Moment hierarchy for the spin-1/2 XXZ model on the tetragonal lattice, J = (1, 0.4), Δ = 2

Spins 1/2 with Pauli matrices X, Y, Z sit on the infinite tetragonal lattice (square layers in a simple stack). Its 3D cell has one site (A), and A(1,0,0) is A shifted by (1,0,0) cells. Each cell's three bonds form two symmetry classes:
class 1, J₁ = 1: A–A(1,0,0), A–A(0,1,0) (in a layer, making sheets)
class 2, J₂ = 0.4: A–A(0,0,1) (between layers, making chains)
H = Σ J (XᵢXⱼ + YᵢYⱼ + Δ ZᵢZⱼ) counts each bond once, with Δ = 2. Bound the ground-state energy per site, e.

Bounds and proved ranges are rounded outwards (lower ends down, upper ends up). Gaps and percentages come from the printed numbers.

Let t₁, t₂ be the means of ⟨XX + YY⟩ over each class and z₁, z₂ those of ⟨ZZ⟩ over each class. Then e = 2t₁ + 0.4 t₂ + 4z₁ + 0.8 z₂. Averaged over spin rotations about z, a bond has ⟨XX⟩ = ⟨YY⟩ = t/2. Squares give a first bound. Products are symmetrized, so that anticommuting strings cancel, and a string outside H is bounded by ±1.
Call A site 0 and A(1,0,0), A(−1,0,0), A(0,1,0), A(0,−1,0), A(0,0,1), A(0,0,−1) sites 1 to 6, with T₁ = X₀X₁+X₀X₂+X₀X₃+X₀X₄+Y₀Y₁+Y₀Y₂+Y₀Y₃+Y₀Y₄, T₂ = X₀X₅+X₀X₆+Y₀Y₅+Y₀Y₆, T₃ = Z₀Z₁+Z₀Z₂+Z₀Z₃+Z₀Z₄ and T₄ = Z₀Z₅+Z₀Z₆. For V = 6.4 + 0.55 T₁ + 0.14 T₂ + T₃ + 0.41 T₄,
  0 ≤ V² = 40.96 + 7.04 T₁ + 1.792 T₂ + 12.8 T₃ + 5.248 T₄ + 0.3025 T₁² + 0.154 T₁T₂ + 1.1 T₁T₃ + 0.451 T₁T₄ + 0.0196 T₂² + 0.28 T₂T₃ + 0.1148 T₂T₄ + T₃² + 0.82 T₃T₄ + 0.1681 T₄².
On average T₁ = 4t₁, T₂ = 2t₂, T₃ = 4z₁, T₄ = 2z₂, T₁² ≤ 32 − 8z₁, T₁T₂ ≤ 16, T₁T₃ = −4t₁, T₁T₄ = 0, T₂² ≤ 8 − 4z₂, T₂T₃ = 0, T₂T₄ = −2t₂, T₃² ≤ 16, T₃T₄ ≤ 8 and T₄² ≤ 4, so 23.76 t₁ + 3.3544 t₂ + 48.78 z₁ + 10.4176 z₂ ≥ −76.4932.
Multiplying by 0.082 gives e ≥ −6.27245 + R, with the remainder R = 0.05168 t₁ + 0.12494 t₂ + 0.00004 z₁ − 0.05425 z₂ (rounded away from zero). Since t₁ ≥ −2, t₂ ≥ −2, z₁ ≥ −1 and z₂ ≤ 1, R ≥ −0.40753. So e ≥ −6.6800.

Any state bounds e from above. These repeat a unit along the given cell vectors, perhaps with commuting or disjoint gates on top, so that interval arithmetic can evaluate them on the infinite lattice.
optimized unit | repeated by | e ≤
two unentangled spins | (1,1,0) (1,0,1) (0,1,1) | −4.8 + 10⁻⁶
two spins with 6 commuting gates exp(−iθSᶻSᶻ), one a bond, in local axes | (1,1,0) (1,0,1) (0,1,1) | −5.0718
one 16-site cluster | (2,−1,−1) (1,2,1) (0,2,−2) | −4.9885
one 14-site cluster joined by two 4-site and one 3-site gate | (2,−1,1) (1,2,−1) (1,−1,−2) | −5.0543

The matrix ⟨P†Q⟩ over any list of operators is positive semidefinite in every state. A ground state averaged over symmetries keeps its energy, so entries can be equated under translations and 16 point operations, and many vanish or coincide by spin symmetries and time reversal. Optimizing over the remaining entries, or moments, is a semidefinite program, whose dual certificate is verified in interval arithmetic. The list is centred on A, with 1 included, and reach is the sum of an operator's sites' distances from the centre, in bonds. For example, with A, A(1,0,0), A(0,0,1), A(−1,0,0) as sites 0 to 3, the matrix's real part includes
P \ Q | X₀ | X₁ | X₂ | iZ₀Y₂ | iZ₀Y₃
X₀ | 1 | (1/2)t₁ | (1/2)t₂ | (1/2)t₂ | (1/2)t₁
X₁ | (1/2)t₁ | 1 | ⟨X₁X₂⟩ | 0 | 0
X₂ | (1/2)t₂ | ⟨X₁X₂⟩ | 1 | −z₂ | 0
iZ₀Y₂ | (1/2)t₂ | 0 | −z₂ | 1 | ⟨X₁X₂⟩
iZ₀Y₃ | (1/2)t₁ | 0 | 0 | ⟨X₁X₂⟩ | 1

rung | operators added (how many) | moments | e ≥ | relative gap to −5.0718 | uncertified t₁, t₂, z₁, z₂ | seconds
1 | X, Y, Z to reach 1 (21); H's own bond strings to reach 1 (18) | 12 | −5.4029 | 6.5% | −0.58, −0.29, −0.87, −0.83 | <0.1
2 | X, Y, Z to reach 3 (189) | 98 | −5.4029 | 6.5% | −0.58, −0.29, −0.87, −0.83 | <0.1
3 | other Pauli strings on bonds to reach 1 (36) | 98 | −5.1313 | 1.2% | −0.32, −0.12, −0.93, −0.90 | 0.1
4 | products of spins two steps apart to reach 2 (297) | 414 | −5.1140 | 0.83% | −0.30, −0.11, −0.94, −0.91 | 0.5
5 | three-spin products to reach 2 (405) | 992 | −5.1027 | 0.61% | −0.29, −0.11, −0.93, −0.92 | 3
6 | H's own bond strings to reach 3 (108); other Pauli strings on bonds to reach 3 (216); three-spin products to reach 3 (1215) | 2037 | −5.0862 | 0.28% | −0.27, −0.10, −0.94, −0.92 | 27
Three-spin products live on connected triples.

Starting from rung 5's −5.1027, each group of operators is either dropped or extended by one shell, and the extensions' gains were used to choose rung 6:
operators | e ≥ if dropped | next reach (how many) | moments | e ≥ if extended
X, Y, Z | −5.1058 | 4 (387) | 2011 | −5.0964
H's own bond strings | −5.1027 | 3 (108) | 1200 | −5.0974
other Pauli strings on bonds | −5.1042 | 3 (216) | 1219 | −5.0925
products of spins two steps apart | −5.1178 | not run | – | –
three-spin products | −5.1140 | 3 (1215) | 2037 | −5.0865
Dropping products of spins two steps apart costs most, 0.0151 or 49% of that rung's gap. Of the extensions that were run, that of three-spin products gains most, 0.0162 or 52% of that rung's gap. Adding other Pauli strings on bonds gained 0.2716 at first, but only 0.0015 of that is lost by dropping them now.

Rung 6 raises the −6.6800 worked out above to −5.0862, with a separate certificate that isn't printed. So −5.0862 ≤ e ≤ −5.0718, which is 0.2718 to 0.2862 below the unentangled state's −4.8. Quantum Monte Carlo on 1000 sites at temperature 1/10 gives an uncertified −5.0816 ± 0.0007. Minimizing and maximizing a mean under rung 5 and e ≤ −5.0718 bounds it too.
symmetry-averaged mean | rung 6, uncertified | best trial state | proved range
t₁ | −0.273 | −0.246 | −0.397 to −0.195
t₂ | −0.097 | −0.084 | −0.235 to 0.023
z₁ | −0.941 | −0.949 | not run
z₂ | −0.923 | −0.936 | −0.962 to −0.843
XX on A–A(1,1,0) (2 steps) | 0.021 | not run | 0.002 to 0.053
XX on A–A(1,0,1) (2 steps) | 0.009 | not run | −0.014 to 0.038
XX on A–A(1,1,1) (3 steps) | −0.008 | not run | −0.061 to 0.048
XX on A–A(2,1,0) (3 steps) | −0.012 | not run | not run
XX on A–A(2,1,1) (4 steps) | 0.014 | not run | not run

At other values of Δ, rung 5 and a state with commuting gates, its repeating unit and angles chosen afresh for each row, give these bounds, beside the rung's uncertified means:
Δ | e ≥ | e ≤ | relative gap | t₁ | t₂ | z₁ | z₂ | XX on A–A(1,1,0)
0.5 | −2.8042 | −2.6939 | 4.1% | −1.11 | −0.90 | −0.22 | −0.07 | 0.45
1 | −3.1006 | −2.8971 | 7.0% | −0.91 | −0.61 | −0.46 | −0.30 | 0.29
1.5 | −4.0163 | −3.9535 | 1.6% | −0.41 | −0.16 | −0.88 | −0.84 | 0.05
2.5 | −6.2382 | −6.2201 | 0.29% | −0.23 | −0.08 | −0.96 | −0.95 | 0.01
3 | −7.3964 | −7.3846 | 0.16% | −0.19 | −0.07 | −0.97 | −0.96 | 0.01
4 | −9.7455 | −9.7394 | 0.063% | −0.14 | −0.05 | −0.98 | −0.98 | 0.005